An SU(N) antiferromagnet on a square pyramid

Each site has one of N colours A, B, …, and Pᵢⱼ swaps two sites. Enclose the lowest eigenvalue E₀ of
  (a) H = P₁₂ + P₁₄ + P₁₅ + P₂₃ + P₂₅ + P₃₄ + P₃₅ + P₄₅, with N = 3
  (b) H = 3P₁₂ + 3P₁₄ + 2P₁₅ + 3P₂₃ + 2P₂₅ + 3P₃₄ + 2P₃₅ + 2P₄₅, with N = 4
  (c) H = 2P₁₂ + 2P₁₄ + 4P₁₅ + 3P₂₃ + 3P₂₅ + 3P₃₄ + 2P₃₅ + 3P₄₅, with N = 3
  (d) H = 2P₁₂ + 2P₁₄ + 3P₁₅ + 2P₂₃ + 3P₂₅ + 2P₃₄ + 3P₃₅ + 3P₄₅, with N = 4

Bounds are rounded outwards (lower ones down, upper ones up). Percentages come from the rounded numbers as printed.

(a) Each swap is ±1, so E₀ ≥ −8. A group of sites is classified by Young diagrams of at most N rows, written by their row lengths. The sum of the swaps of a new site with the group equals the content of the new box, its column minus its row (Jucys and Murphy). Too few colours forbid the lowest contents. The swaps of two new sites with a group add up to their two contents minus their own swap, which must be 1 if their boxes share a row and −1 if they share a column. Split H into the left sides of
  (1/2)(P₁₂ + P₁₄ + P₁₅ + P₂₃ + P₃₄ + P₃₅) ≥ −3/2: adding 1 and 3 to {2, 4, 5} gives at least 1 + 2 − 1 from (1, 1, 1), 0 − 2 − 1 from (2, 1), −1 + 0 − 1 from (3)
  (1/2)(P₁₂ + P₂₃ + P₂₅ + P₁₄ + P₃₄ + P₄₅) ≥ −3/2: adding 2 and 4 to {1, 3, 5} gives at least 1 + 2 − 1 from (1, 1, 1), 0 − 2 − 1 from (2, 1), −1 + 0 − 1 from (3)
  (1/2)(P₁₅ + P₂₅ + P₃₅ + P₄₅) ≥ −1: site 5's box has content at least 1 − N = −2
The shared terms add up: 1/2 + 1/2 = 1 for P₁₂, P₁₄, P₁₅, P₂₃, P₃₄, P₃₅, P₂₅, P₄₅. So E₀ ≥ −4.

For an upper bound, take the antisymmetric states of colours ABC on sites 1, 2 and 5; AC on sites 3 and 4. A swap is −1 within a group, and between groups its mean is the chance that the two colours agree. So ⟨H⟩ = −1 + 1/3 − 1 + 1/3 − 1 − 1 + 1/3 + 1/3 = −8/3 ≤ −2.6666.

Hence −4 ≤ E₀ ≤ −2.6666, a gap of 25% of the trial energy's depth below the spectrum's mean (at 8/3). Numerically (uncertified) E₀ ≈ −4.0000, so the upper bound has all of the slack.

(b) Each swap is ±1, so E₀ ≥ −20. Split H into the left sides of
  (3/2)(P₁₂ + P₁₄ + P₁₅ + P₂₃ + P₃₄ + P₃₅) ≥ −6: adding 1 and 3 to {2, 4, 5} gives at least 1 − 3 − 1 from (1, 1, 1), −2 − 3 + 1 from (2, 1), −1 + 0 − 1 from (3)
  (3/2)(P₁₂ + P₂₃ + P₂₅ + P₁₄ + P₃₄ + P₄₅) ≥ −6: adding 2 and 4 to {1, 3, 5} gives at least 1 − 3 − 1 from (1, 1, 1), −2 − 3 + 1 from (2, 1), −1 + 0 − 1 from (3)
  (1/2)(P₁₅ + P₂₅ + P₃₅ + P₄₅) ≥ −3/2: site 5's box has content at least −3
Here 3/2 + 3/2 = 3 for P₁₂, P₁₄, P₂₃, P₃₄; 3/2 + 1/2 = 2 for P₁₅, P₃₅, P₂₅, P₄₅. So E₀ ≥ −27/2 = −13.5.

For an upper bound, take the antisymmetric states of colours ABCD on sites 1, 2, 3 and 4; A on site 5. So ⟨H⟩ = 3·(−1) + 3·(−1) + 2·(1/4) + 3·(−1) + 2·(1/4) + 3·(−1) + 2·(1/4) + 2·(1/4) = −10.

Hence −13.5 ≤ E₀ ≤ −10, a gap of 23% of the trial energy's depth below the spectrum's mean (at 5). Numerically E₀ ≈ −12.0000, so the upper bound has 57% of the slack.

(c) Each swap is ±1, so E₀ ≥ −22. Split H into the left sides of
  2(P₁₂ + P₁₄ + P₁₅ + P₂₃ + P₃₄ + P₃₅) ≥ −6: adding 1 and 3 to {2, 4, 5} gives at least 1 + 2 − 1 from (1, 1, 1), 0 − 2 − 1 from (2, 1), −1 + 0 − 1 from (3)
  P₂₃ + P₂₅ + P₃₄ + P₄₅ ≥ −2: adding 2 and 4 to {3, 5} gives at least 1 − 2 − 1 from (1, 1), −1 + 0 − 1 from (2)
  2(P₁₅ + P₂₅ + P₄₅) ≥ −4: site 5's box has content at least −2
Here 2 + 2 = 4 for P₁₅; 2 + 1 = 3 for P₂₃, P₃₄; 1 + 2 = 3 for P₂₅, P₄₅. So E₀ ≥ −12.

For an upper bound, take the antisymmetric states of colours ABC on sites 1, 2 and 5; AB on sites 3 and 4. So ⟨H⟩ = 2·(−1) + 2·(1/3) + 4·(−1) + 3·(1/3) + 3·(−1) + 3·(−1) + 2·(1/3) + 3·(1/3) = −26/3 ≤ −8.6666.

Hence −12 ≤ E₀ ≤ −8.6666, a gap of 21% of the trial energy's depth below the spectrum's mean (at 22/3). Numerically E₀ ≈ −11.4641, so the upper bound has 84% of the slack.

(d) Each swap is ±1, so E₀ ≥ −20. Split H into the left sides of
  P₁₂ + P₁₄ + P₁₅ + P₂₃ + P₃₄ + P₃₅ ≥ −4: adding 1 and 3 to {2, 4, 5} gives at least 1 − 3 − 1 from (1, 1, 1), −2 − 3 + 1 from (2, 1), −1 + 0 − 1 from (3)
  P₁₂ + P₂₃ + P₂₅ + P₁₄ + P₃₄ + P₄₅ ≥ −4: adding 2 and 4 to {1, 3, 5} gives at least 1 − 3 − 1 from (1, 1, 1), −2 − 3 + 1 from (2, 1), −1 + 0 − 1 from (3)
  2(P₁₅ + P₂₅ + P₃₅ + P₄₅) ≥ −6: site 5's box has content at least −3
Here 1 + 1 = 2 for P₁₂, P₁₄, P₂₃, P₃₄; 1 + 2 = 3 for P₁₅, P₃₅, P₂₅, P₄₅. So E₀ ≥ −14.

For an upper bound, take the antisymmetric states of colours ABCD on sites 1, 2, 3 and 5; D on site 4. So ⟨H⟩ = 2·(−1) + 2·(1/4) + 3·(−1) + 2·(−1) + 3·(−1) + 2·(1/4) + 3·(−1) + 3·(1/4) = −45/4 = −11.25.

Hence −14 ≤ E₀ ≤ −11.25, a gap of 17% of the trial energy's depth below the spectrum's mean (at 5). Numerically E₀ ≈ −13.0000, so the upper bound has 64% of the slack.